A one-dimensional complex A₂B₂ with contact forces

The real line holds two bosons A of mass 3 and charge −1 and two bosons B of mass 4 and charge 1. H = Σpᵢ²/2mᵢ + Σgᵢⱼδ(xᵢ − xⱼ) over six pairs (ħ = 1), with the charges' products g(AA) = 1, g(AB) = −1 and g(BB) = 1. Is A₂B₂ stable, and where is the bottom E of its spectrum?

Decimal bounds, including those on the margin of stability, are rounded outwards (lower ones down, upper ones up). Percentages come from the printed bounds.

A pair of reduced mass μ has the cusp exp(−κ|x|), with κ = −μg: κ(AA) = −1 × 3/2 = −3/2, κ(AB) = 1 × 12/7 = 12/7 and κ(BB) = −1 × 2 = −2. So AB is bound at −½ × 12/7 × 1 = −6/7.

Hall–Post: the internal kinetic energy is the sum of the pairs' relative ones with weights (mᵢ + mⱼ)/14, and each weight divides that pair's energy. Dropping the AA and BB repulsion leaves E ≥ −4 × (6/7)/(1/2) = −48/7 ≥ −6.8572.

Barta: E is at least the least Hψ/ψ of any positive ψ. The product ψ of the six cusps cancels every δ, and decays in each gap at the rate a = Σκ of the pairs spanning it. With vᵢ = −∂ᵢ ln ψ/mᵢ, the four orderings up to reflection have
ordering | a | v | Hψ/ψ = −Σ½mv²
AABB | 27/14, 48/7, 10/7 | −9/14, −23/14, 19/14, 5/14 | −243/392 − 1587/392 − 361/98 − 25/98 = −241/28
ABAB | 27/14, −1/14, 10/7 | −9/14, 1/2, −1/2, 5/14 | −243/392 − 1/2 − 3/8 − 25/98 = −7/4
ABBA | 27/14, −1/14, 27/14 | −9/14, 1/2, −1/2, 9/14 | −243/392 − 1/2 − 1/2 − 243/392 = −439/196
BAAB | 10/7, −1/14, 10/7 | −5/14, 1/2, −1/2, 5/14 | −25/98 − 3/8 − 3/8 − 25/98 = −247/196
The least value, in AABB, proves E ≥ −241/28 ≥ −8.6072. The rate between AB and AB is −1/14, so ψ is not normalizable and is no trial state.

The v need not be a gradient. Squaring ∂ᵢ + mᵢvᵢ proves E ≥ −max Σ½mv² whenever the separation speeds of two neighbours, before and after their exchange, add up to at least −2g: −2 for AA, 2 for AB and −2 for BB. The optimum rounds to this, with v reversed and negated in mirror images.
ordering | v | Σ½mv²
AABB | −0.01, −1.01, 0.77, 0 | 2.7161
ABAB | −0.95, −0.15, 0.07, 0.81 | 2.7183
ABBA | −0.76, 0.5, −0.5, 0.76 | 2.7328
BAAB | −0.7, 0.5, −0.5, 0.7 | 2.71
In AABB, for instance, AA has 2 × (−1) = −2, AB has 1.78 + 0.22 = 2 with ABAB and BB has 2 × (−0.77) = −1.54. Hence E ≥ −2.7328.

For an upper bound, let the rate in a gap depend freely on the two groups that it separates: a = 2.3 for A–AB₂, 2.3 for B–A₂B, 5.8 for A₂–B₂ and 1.4 for AB–AB.
ordering | probability, rounded to sum to 1 | v | Σ½mv² | contacts Σga
AABB | 0.1077 | −23/30, −7/6, 0.875, 0.575 | 5.116 | 2.3 − 5.8 + 2.3 = −1.2
ABAB | 0.4461 | −23/30, 0.225, −0.3, 0.575 | 1.779 | −2.3 − 1.4 − 2.3 = −6
ABBA | 0.2231 | −23/30, 0.225, −0.225, 23/30 | 1.966 | −2.3 + 1.4 − 2.3 = −3.2
BAAB | 0.2231 | −0.575, 0.3, −0.3, 0.575 | 1.593 | −2.3 + 1.4 − 2.3 = −3.2
The unrounded entries give E ≤ −2.0953, and sums of 3, 8 and 24 such functions, with identical particles told apart and then symmetrized, give −2.1398, −2.1982 and −2.2188 (1.3 s).

Against E ≤ −2.2188, relative gaps are 209% for Hall–Post, 288% for Barta and 23% for the unrounded v, whose bound is −2.7194 (10 ms). Dropping the AA repulsion lowers that to −3.442. Dropping the BB repulsion lowers that to −3.337. Uncertified, the optimum's multipliers (and the trial state) give probability 0.299 (0.452) to ABAB, 0.214 (0.201) to ABBA and 0.152 (0.185) to BAAB, the trial state's three likeliest orderings, while ⟨δ⟩ is 0.21 (0.54) for AA, 1.43 (1.37) for AB and 0.06 (0.52) for BB.

The same bound on the fragments gives thresholds of −12/7 for AB + AB, at least −1.6021 for A + AB₂, at least −1.4561 for B + A₂B and 0 for A₂ + B₂. So A₂B₂ is stable, by at least 0.5045 and at most 1.0052, against AB + AB.